Three polarized electrons on a sphere around a monopole

Three polarized electrons move on a continuous sphere of radius R = 3 bohr, pierced evenly by six flux quanta (all Landau levels, no Zeeman term). In units of R and ħ²/mR², and with kinetic momenta π, H = Σ½πᵢ² + ΣV over three pairs, with V = 3/r along the chord r. E is the lowest level with L = 4.

Bounds are rounded outwards (lower ones down, upper ones up). Gaps come from the printed numbers.

Shells l = 3, 4, 5, 6, … have energies 1.5, 5.5, 10.5, 16.5, … This symmetry first occurs in the configuration (3)³, and has 1, 3, 4, 3, 1, 7, 2, … multiplets at kinetic energies 4.5, 8.5, 12.5, 13.5, 16.5, 17.5, 19.5, … So r ≤ 2 gives E ≥ 4.5 + 3 × 1.5 = 9.

In Legendre polynomials 1/r = ΣPₖ and r = 4/3 − (4/5)P₁ − (4/21)P₂ − (4/45)P₃ − (4/77)P₄ − … By exchange symmetry and angular momentum J, that state and the first of some other symmetries have these numbers of pairs.
pair | J | ⟨1/r⟩ = ⟨P₀⟩ + ⟨P₁⟩ + … | ⟨r⟩ | L = 4 | L = 3 | L = 2 | L = 6
(3)², antisymmetric | 1 | 1 − 11/16 + 5/16 − 1/12 + 1/132 + … = 315/572 | 119/65 | 11/14 | 3/14 | 9/7 | 0
(3)², antisymmetric | 3 | 1 − 3/8 − 5/72 + 1/12 − 1/132 + … = 1615/2574 | 1.6397 | 2/3 | 2 | 2/3 | 2/3
(3)², antisymmetric | 5 | 1 + 3/16 − 25/144 − 1/12 − 17/1452 + … ≈ 0.91833 | 1.2244 | 65/42 | 11/14 | 22/21 | 7/3
For L = 4, first order is 4.5 + 3 × (0.4327 + 0.4183 + 1.4212), so E ≤ 11.317. Bazley's V ≥ Π(ΠV⁻¹Π)⁻¹Π, with Π projecting on this configuration, puts 1/⟨r⟩ for ⟨1/r⟩, giving 4.5 + 3 × (0.4292 + 0.4066 + 1.2640) ≈ 10.799, but the untouched levels start at 8.5, so only that much is proved.

Projecting V + c on all products under a kinetic cut leaves the others above cut − 3c. For example 1/(V + 13.8) ≈ 0.0607 − 0.00813P₁ − 0.00615P₂ − 0.00486P₃ − … Against Rayleigh–Ritz there, relative to the Coulomb shift 6.59:
cut | multiplets | c | lower | upper | gap | time
12.5 | 4 | 0.4 | 10.998 | 11.165 | 2.5% | 20 ms
17.5 | 12 | 2.1 | 11.062 | 11.104 | 0.64% | 40 ms
26.5 | 35 | 5.1 | 11.079 | 11.091 | 0.18% | 80 ms
37.5 | 80 | 8.8 | 11.0839 | 11.0884 | 0.068% | 0.27 s
52.5 | 162 | 13.8 | 11.0854 | 11.0877 | 0.035% | 1.8 s
At the last cut c = 0 would give 11.0824. Altogether 11.0854 ≤ E ≤ 11.0877. In the trial state's main configurations, the projected (and trial) state has weight 0.962 (0.962) in (3)³, 0.031 (0.031) in (3)²(4), 0.005 (0.005) in (3)(4)² and 0.001 (0.001) in (3)²(5), and its pairs average P₁ ≈ −0.231 (−0.232), P₂ ≈ −0.028 (−0.028) and P₃ ≈ −0.045 (−0.045).

The same method encloses those other symmetries' lowest levels.
symmetry | first in | first order | lowest level | against E
L = 3 | (3)³ | 4.5 + 3 × (0.1180 + 1.2549 + 0.7215) ≈ 10.783 | [10.6316, 10.6336] | 0.4518 to 0.4561 below
L = 2 | (3)³ | 4.5 + 3 × (0.7080 + 0.4183 + 0.9621) ≈ 10.765 | [10.6107, 10.6134] | 0.4720 to 0.4770 below
L = 6 | (3)³ | 4.5 + 3 × (0.4183 + 2.1428) ≈ 12.183 | [11.7403, 11.7444] | 0.6526 to 0.6590 above